Certifying the spin gap of an 11-site piece of the square lattice in the Hubbard model

The sites, with one orbital each, lie on a square grid:

 1   2       3   4
 5   6   7   8   9
    10      11

The 12 nearest-neighbour bonds are 1–2, 3–4, 5–6–7–8–9, 1–5, 2–6, 3–8, 4–9, 6–10 and 8–11. The Hamiltonian is H = −Σ tᵢⱼhᵢⱼ + U Σ nᵢ↑nᵢ↓, where hᵢⱼ = Σσ (c†ᵢσ cⱼσ + h.c.) hops along a bond. The hopping tᵢⱼ is −0.2 on the diagonals 1–6, 2–5, 2–7, 3–7, 3–9, 4–8, 5–10, 7–10, 7–11 and 9–11, and 1 on the other bonds, with U = 8.

For 10 electrons in this finite lattice model, E(S) is the lowest energy with total spin S. Which spin lies lowest, and by how much?

Bounds are rounded outwards (lower ones down, upper ones up). Gaps and ratios come from the rounded numbers.

The one-electron levels are −2.147, −1.906, −1.091, −0.810, −0.464, −0.200, 0, 0.547, 0.930, 2.369 and 2.771, so 10 free electrons close a shell below a gap of 0.264. Site by site, the frontier orbitals are (0.06, −0.32, −0.32, 0.06, 0.33, −0.06, 0.41, −0.06, 0.33, −0.44, −0.44) at −0.464 and (0.10, 0.49, −0.49, −0.10, −0.49, −0.10, 0, 0.10, 0.49, 0, 0) at −0.200. The table has the first four of the six possible spins.

S | multiplets | free electrons | E(S) ≤ (Lanczos vector)
0 | 60,984 | −12.84 | −5.0772
1 | 98,010 | −12.57 | −5.0615
2 | 45,375 | −11.76 | −4.9666
3 | 8,470 | −10.12 | −4.5410

The trial states suggest Δ = E(1) − E(0) ≈ 0.0157, but a positive lower bound on Δ needs a lower bound on E(1) above −5.0772. We minimize ⟨H⟩ over moments for which ⟨A†B⟩ is a positive semidefinite matrix, and verify the dual solution in interval arithmetic. The sector enters as ⟨A†Z⟩ = 0 for Z = Σnᵢ − 10 and the total Sᶻ − S and S⁺, which annihilate a multiplet's top state. Moments are averaged over the symmetry (1↔4, 2↔3, 5↔9, 6↔8, 10↔11). Rung 0 draws A and B from 1, cᵢσ, nᵢ, nᵢ↑nᵢ↓, cᵢ↑cᵢ↓ and the spins Sᵢ, and each later rung adds a family, all together with adjoints, spin-rotated images and i ↔ j.

rung | added | moments | seconds | E(0) ≥ | E(1) ≥ | Δ ≥ | Δ ≤
0 | – | 217 and 393 | 0.1 | −12.8099 | −12.5446 | −7.4674 | 7.7484
1 | nᵢ↓cᵢ↑ on the 11 sites | 302 and 563 | 0.2 | −7.3297 | −7.2104 | −2.1332 | 2.2682
2 | Sᶻᵢcⱼ↑ + S⁻ᵢcⱼ↓ on the 12 nearest-neighbour bonds | 647 and 1281 | 1.5 | −6.2341 | −6.1610 | −1.0838 | 1.1726
3 | Sᶻᵢcₖ↑ + S⁻ᵢcₖ↓ on the 15 pairs i, k two bonds apart | 1366 and 2863 | 9.9 | −5.8469 | −5.8089 | −0.7317 | 0.7854
4 | c†ᵢσ cⱼσ′ and cᵢσ cⱼσ′ on the 12 nearest-neighbour bonds | 1702 and 3751 | 19 | −5.8332 | −5.7926 | −0.7154 | 0.7717

No rung proves Δ > 0: the last leaves 0.7311 between the bounds on E(1), which is 47 times the expected gap. The differences of each rung's two lower bounds, 0.1193, 0.0731, 0.0380 and 0.0406 from rung 1 on, are only estimates. At rung 2, a rotation-invariant mixture with only ⟨S²⟩ ≥ 2 has 647 moments and gives E(1) ≥ −6.2399, a loss of 0.0789. Keeping Sᶻ = 1 but dropping the condition on S⁺ gives −6.1637, a loss of 0.0027.

Some uncertified moments at rung 4, beside the symmetry-averaged trial states', are:

moment | S = 0, optimum | S = 0, trial | S = 1, optimum | S = 1, trial
⟨Sᶻ₁⟩ | 0.000 | 0.000 | −0.003 | −0.005
⟨Sᶻ₂⟩ | 0.000 | 0.000 | 0.153 | 0.057
⟨Sᶻ₅⟩ | 0.000 | 0.000 | 0.153 | 0.100
⟨Sᶻ₆⟩ | 0.000 | 0.000 | −0.028 | −0.030
⟨Sᶻ₇⟩ | 0.000 | 0.000 | 0.084 | 0.031
⟨Sᶻ₁₀⟩ | 0.000 | 0.000 | 0.183 | 0.363
⟨h₁₂⟩ | 0.673 | 0.712 | 0.670 | 0.706
⟨h₁₅⟩ | 0.670 | 0.523 | 0.664 | 0.522
⟨h₂₆⟩ | 0.569 | 0.439 | 0.567 | 0.448
⟨h₅₆⟩ | 0.582 | 0.631 | 0.585 | 0.644
⟨h₆₇⟩ | 0.711 | 0.779 | 0.714 | 0.763
⟨h₆,₁₀⟩ | 0.697 | 0.602 | 0.683 | 0.573
electrons per orbital at −0.810 | 1.270 | 1.065 | 1.249 | 1.031
electrons per orbital at −0.464 | 1.141 | 0.997 | 1.112 | 1.019
electrons per orbital at −0.200 | 0.953 | 1.037 | 0.969 | 1.039
electrons per orbital at 0.000 | 0.748 | 0.738 | 0.775 | 0.790

For other values of U the first rungs give these lower bounds on Δ.

U | E(0) ≤ | E(1) ≤ | difference | rung 1 | rung 2
−8 | −43.606 | −38.359 | 5.247 | 3.094 | 3.455
−2 | −18.541 | −17.663 | 0.878 | 0.155 | 0.246
1 | −10.746 | −10.610 | 0.136 | −0.149 | −0.025
2 | −9.110 | −9.053 | 0.057 | −0.711 | −0.365
4 | −6.951 | −6.963 | −0.012 | −1.534 | −0.840
16 | −3.815 | −3.813 | 0.002 | −2.474 | −1.186